Sn–D stretches of dibromostannane, deuterated, with 3 quanta

In dibromostannane (SMILES [Br][SnH2][Br]), take 2 Sn–D bonds that share their Sn atom (with D in place of H), and no other motion. With Δrᵢ a bond's extension and Morse parameters a = 1.34 Å⁻¹, let xᵢ = aᵢΔrᵢ ∈ ℝ, pᵢ = −i∂/∂xᵢ and yᵢ = 1 − exp(−xᵢ). Masses, angles and B3LYP/def2-SVP force constants, rounded, give in cm⁻¹

H = 15.3(p₁² + p₂²) − 0.23p₁p₂ + 30700(y₁² + y₂²) − 490y₁y₂.

With eigenvalues E₀ ≤ E₁ ≤ … counted by multiplicity, enclose the cluster E₆ to E₉, in which the bonds share 3 quanta. All claims are about this model, not about experiment.

Bounds, including derived ones and the highest Ritz value, are rounded outwards (lower ones down, upper ones up), and the fraction paid for each cross term is rounded up. Percentages come from the printed numbers.

Uncoupled, the Morse levels are 1370.708(v + ½) − 15.3(v + ½)². In products of those states the cluster's diagonal energies are 5291.2 for |30⟩, |03⟩; 5351.9 for |21⟩, |12⟩. Moving one quantum gives elements such as ⟨30|H|21⟩ = −17.2 and ⟨21|H|12⟩ = −19.8; for harmonic bonds 1 and 2 with a single quantum it would be −0.115·44.79 − 245/44.79 = −10.6, where 44.79 is √(30700/15.3). The eigenvalues of this block are the usual local-mode estimate, and are not bounds.

To count levels, pay for each cross term out of its two squares (2|ab| ≤ a² + b²). That leaves 0.992 of the pᵢ² terms and 0.992 of the yᵢ² terms, so H is at least a sum of Morse oscillators with levels 1359.742(v + ½) − 15.1776(v + ½)². It gives E₆ ≥ 5249.2, which is 35.4 too low. But it has just 10 states with at most 3 quanta, and the lowest of the others, |04⟩, proves E₁₀ ≥ 6487.5.

That is 1112 above the highest Ritz value in those 10 products, 5375.07, so Temple's inequality, with that Ritz vector's variance, gives E₉ ≥ 5375.01. For the other levels it would divide by spacings inside the cluster. Lehmann's method needs only the outer gap: if (H − λ)(H − 6487.5) is negative on a j-dimensional space, then E_(10−j) > λ. The table gives the distance between Lehmann's and Ritz's bounds before rounding (but with their floating-point margins), for three levels and for the widest in the cluster, which is also given relative to the cluster's spread of 90.4.

quanta in the basis | functions | E₀ | E₆ | E₉ | widest | widest/spread | time
≤ 3 | 10 | 6.1×10⁻⁸ | 0.012 | 0.046 | 0.055 | 0.061% | 30 ms
≤ 5 | 21 | 2.7×10⁻⁸ | 5.0×10⁻⁵ | 0.00025 | 0.00025 | 0.00028% | 30 ms
≤ 7 | 36 | 3.6×10⁻⁸ | 3.0×10⁻⁷ | 1.4×10⁻⁶ | 1.4×10⁻⁶ | 1.5×10⁻⁶% | 40 ms
≤ 9 | 55 | 4.6×10⁻⁸ | 1.6×10⁻⁸ | 2.7×10⁻⁸ | 2.7×10⁻⁸ | 3.0×10⁻⁸% | 50 ms

The best enclosures are 1362.99626 ≤ E₀ ≤ 1362.99627 and the following. The last column is the Ritz state's weight on products with all quanta in one bond, uncertified.

level | enclosure | block's eigenvalue | which is | weight
E₆ | [5284.63954, 5284.63955] | 5284.64430 | too high | 0.88
E₇ | [5287.79103, 5287.79104] | 5287.8089 | too high | 0.96
E₈ | [5338.50776, 5338.50777] | 5338.5405 | too high | 0.12
E₉ | [5375.02348, 5375.02349] | 5375.0456 | too high | 0.04

The same calculation encloses the lower clusters. The lowest 2 levels of a cluster span [20.530, 20.531] with 1 quantum, [10.470, 10.471] with 2 and [3.1514, 3.1515] with 3. So for these Sn–D bonds the span provably shrinks from 1 to 3 quanta.

Gaps and ratios use the printed bounds unless stated. Intermediate decimals and uncertified values are each rounded from full precision.